Closed-walk bounds for the Kitaev model on a 3/10-depleted square lattice, K = (1, 1, 1, 1)

Spins 1/2, with their three Pauli matrices Γ, sit on an infinite square lattice with 3/10 of its sites removed. Its 2D cell has seven sites (A1, A2, B1, B2, C, D1, D2), and B1(1,0) is B1 shifted by (1,0) cells. Each cell's nine bonds form four symmetry classes:
class 1, K₁ = 1: A1–B1, A1–B1(1,0), A2–B2, A2–B2(1,0) (making chains)
class 2, K₂ = 1: A1–C, A2–C(0,1) (making three-site paths)
class 3, K₃ = 1: B1–D1, B2–D2 (making dimers)
class 4, K₄ = 1: D1–D2 (making dimers)
A site uses a different Γ for each of its bonds in H = Σ K ΓᵢΓⱼ. Bound the ground-state energy per site, e, without assuming a flux sector.

Bounds are rounded outwards (lower ones down, upper ones up), and any percentage after “over” down. Gaps come from the printed bounds.

Kitaev's mapping turns H into free Majorana fermions with conserved bond signs uᵢⱼ = −uⱼᵢ = ±1. For the best signs, e = −⟨|ε|⟩/2, averaged over the eigenvalues ε of Mᵢⱼ = iKuᵢⱼ. Row sums show |ε| ≤ 3. The moments μₙ = ⟨εⁿ⟩ count closed walks, and odd loops cancel against their reverses. Let w₁, w₂, w₃ be the mean product of iu around these loops, from −1 (π flux) to 1:
w₁: A1–C–A2(0,−1)–B2(1,−1)–A2(1,−1)–C(1,0)–A1(1,0)–B1(1,0), one octagon a cell
w₂: A1–B1–D1–D2–B2–A2–B2(1,0)–D2(1,0)–D1(1,0)–B1(1,0), one decagon a cell
w₃: A1–C–A2(0,−1)–B2(1,−1)–A2(1,−1)–B2(2,−1)–A2(2,−1)–C(2,0)–A1(2,0)–B1(2,0)–A1(1,0)–B1(1,0), one dodecagon a cell
With ΣK² = 3 at A1, 3 at B1, 2 at C and 2 at D1,
  μ₂ = 18/7
  μ₄ = 78/7
  μ₆ = 396/7
  μ₈ = 2166/7 + (16/7)w₁
  μ₁₀ = 12358/7 + 40w₁ + (20/7)w₂
  μ₁₂ = 72444/7 + (3240/7)w₁ + (384/7)w₂ + (24/7)w₃

Cauchy–Schwarz gives e ≥ −√μ₂/2 ≥ −0.8018. An even polynomial that touches t = |ε| from above at 1 and 5/2 uses more:
  1475 + 2211t² − 272t⁴ + 16t⁶ − 3430t = (t − 1)²(2t − 5)²(59 + 28t + 4t²) ≥ 0.
Averaging gives 3430⟨|ε|⟩ ≤ 35243/7 for any flux. So e ≥ −35243/48020 > −0.7340.

For a trial sector, take u = 1 along each bond as listed, but −1 on A1(1,0)–C(1,0), repeated by (2,0) and (0,1). Then w₁ = −1, w₂ = 1 and w₃ = 1, and this sector has μ₄ = 78/7 and μ₆ = 396/7. Hölder's inequality gives e ≤ −√(μ₂³/μ₄)/2 ≤ −0.6176, and polynomials under |ε| of degree 8, 12, 16, 20 and 60 give −0.6802, −0.6971, −0.7044, −0.7081 and −0.7134. An uncertified band sum is −0.7138.

Any even polynomial above |ε| on [0, 3] bounds e from below once every loop is given its worst flux. A linear program picks one of each degree, and Sturm's theorem checks it. The last two columns describe the uncertified optimum, and like the gap they use the loop relations.
degree | loop types | e ≥ | with loop relations | relative gap to −0.7134 | touches at t | w₁, w₂, w₃
2 | 0 | −0.8018 | −0.8018 | 12% | 1.6 | –
4 | 0 | −0.7639 | −0.7639 | 7.1% | 1.4, 3.0 | –
6 | 0 | −0.7315 | −0.7315 | 2.5% | 0.9, 2.3 | –
8 | 1 | −0.7275 | −0.7275 | 2.0% | 0.9, 2.2, 3.0 | −1
10 | 2 | −0.7208 | −0.7208 | 1.0% | 0.7, 1.7, 2.4 | −1, 1
12 | 3 | −0.7199 | −0.7196 | 0.87% | 0.7, 1.6, 2.4, 3.0 | −1, 1, 1
14 | 4 | −0.7175 | −0.7175 | 0.57% | 0.6, 1.4, 2.1, 2.5 | −1, 1, 1
16 | 6 | −0.7172 | −0.7170 | 0.50% | 0.5, 1.3, 2.0, 2.5, 3.0 | −1, 1, 1
18 | 9 | −0.7162 | −0.7158 | 0.34% | 0.5, 1.1, 1.7, 2.3, 2.5 | −1, 1, 1
20 | 15 | −0.7162 | −0.7156 | 0.31% | 0.5, 1.1, 1.7, 2.3, 2.5, 3.0 | −1, 1, 1
Two loops of type 1 merge into one of type 3, whose sign is their product. That relation requires −2w₁ − w₃ ≤ 1. Without the relations, the optimum at degree 12 has w₁ = −1 and w₃ = −1, which makes the left side 3.

The best lower bound is the table's entry for degree 20 with loop relations, from a separate polynomial that isn't printed. So −0.7156 ≤ e ≤ −0.7134. At degree 20 with the loop relations, w₁ ≥ −0.14 would force e ≥ −0.7133, so over 57% of those octagons have π flux; and w₂ ≤ 0.1 would force e ≥ −0.7133, so over 55% of those decagons have zero flux; and w₃ ≤ −0.71 would force e ≥ −0.7133, so over 14% of those dodecagons have zero flux. The 0.0022 between the bounds is too wide for this energy argument to fix the sign of w₃.